A copper complex with 5 nuclei, in a field

An electron spin 1/2 has H = 200 Sᶻ + Σ A S·I (model values, MHz) with 1 × ⁶³Cu (I = 3/2, A = 20) and 4 × ¹⁴N (I = 1, A = 5). Bound the lowest energy E at M = Sᶻ + Σ Iᶻ = −2, 0 and 3.

Bounds are rounded outwards (lower ones down, upper ones up), and the pieces' minima and the coefficients in Hψ/ψ are rounded down. Gains and percentages come from the printed bounds.

A star of bonds has no sign problem, so by Perron–Frobenius each group's total spin K is maximal in the lowest state, K = (3/2, 4). Give each a piece A S·K + βSᶻ − μm, with m = Sᶻ + Kᶻ. These sum to H − μM if Σβ = 200 + μ, and then E ≥ μM + the sum of their minima. Their lower Breit–Rabi levels are −A/4 − μm − ½√(A²(K+½)² + 2Aβm + β²), or AK/2 ± β/2 − μm in the stretched states m = ±(K+½). With μ = 0, β = (148, 52) gives E ≥ −90.768 − 36.713 = −127.481 at every M.

Barta's bound is E ≥ min Hψ/ψ for any ψ > 0, with the off-diagonal elements made negative. View a group as 2K qubits with n up, and take ψ = Π zⁿ. To the diagonal energy, flip-flops add −Σ|A|z(2K − n)/2 with the electron up, and −Σ|A|n/(2z) with it down.

M = −2. The basis state Sᶻ = −1/2, Kᶻ = (3/2, −3) gives E ≤ −(200 + 20×3/2 − 5×3)/2 = −107.5. With μ = −3 the minima are:
  A = 20, β = 120, at m = 1: −5 + 3 − ½√(40² + 4800 + 120²) ≥ −74.112
  A = 5, β = 77, at m = −5/2: −1.25 − 7.5 − ½√(22.5² − 1925 + 77²) ≥ −42.330
So E ≥ −74.112 − 42.330 + 6 = −110.442. With z = (5.5, 2.5), Hψ/ψ is at least:
  electron up, Σn = 3: −140 + 65n₁ + 8.75n₂, least at (0, 3): −113.75
  electron down, Σn = 4: −75 − 11.819n₁ − 3.5n₂, least at (3, 1): −113.957
So E ≥ −113.957 by Barta. Diagonalizing 8 states certifies [−109.27493, −109.27492], with ⟨Kᶻ⟩ ≈ (1.48, −2.99).

M = 0. The basis state Sᶻ = −1/2, Kᶻ = (3/2, −1) gives E ≤ −(200 + 20×3/2 − 5×1)/2 = −112.5. With μ = −2.6 the minima are:
  A = 20, β = 110.4, at m = 1: −5 + 2.6 − ½√(40² + 4416 + 110.4²) ≥ −69.862
  A = 5, β = 87, at m = −3/2: −1.25 − 3.9 − ½√(22.5² − 1305 + 87²) ≥ −46.291
So E ≥ −69.862 − 46.291 = −116.153. With z = (5.5, 5.5), Hψ/ψ is at least:
  electron up, Σn = 5: −200 + 65n₁ + 16.25n₂, least at (0, 5): −118.75
  electron down, Σn = 6: −75 − 11.819n₁ − 2.955n₂, least at (3, 3): −119.322
So E ≥ −119.322 by Barta. Diagonalizing 8 states certifies [−114.49843, −114.49842], with ⟨Kᶻ⟩ ≈ (1.48, −0.99).

M = 3. The basis state Sᶻ = −1/2, Kᶻ = (3/2, 2) gives E ≤ −(200 + 20×3/2 + 5×2)/2 = −120. With μ = −2.2 the minima are:
  A = 20, β = 119.8, at m = 1: −5 + 2.2 − ½√(40² + 4792 + 119.8²) ≥ −74.814
  A = 5, β = 78, at m = 3/2: −1.25 + 3.3 − ½√(22.5² + 1170 + 78²) ≥ −41.997
So E ≥ −74.814 − 41.997 − 6.6 = −123.411. With z = (7.3, 32), Hψ/ψ is at least:
  electron up, Σn = 8: −784 + 83n₁ + 82.5n₂, least at (0, 8): −124
  electron down, Σn = 9: −75 − 11.37n₁ − 2.579n₂, least at (3, 6): −124.584
So E ≥ −124.584 by Barta. Diagonalizing 7 states certifies [−121.83245, −121.83244], with ⟨Kᶻ⟩ ≈ (1.48, 2.01).

Each bound's distance from the upper end of E's enclosure, relative to that end's gain below the basis state. The last two bounds optimize a log ψ that is quadratic in the n's:
M | gain | pieces | Barta | quadratic, lower | quadratic, upper
−2 | 1.77492 | 66% | 264% | −109.74 (26%) | −109.27408 (0.047%)
0 | 1.99842 | 83% | 241% | −114.96 (23%) | −114.49751 (0.046%)
3 | 1.83244 | 86% | 150% | −121.98 (8.1%) | −121.83225 (0.010%)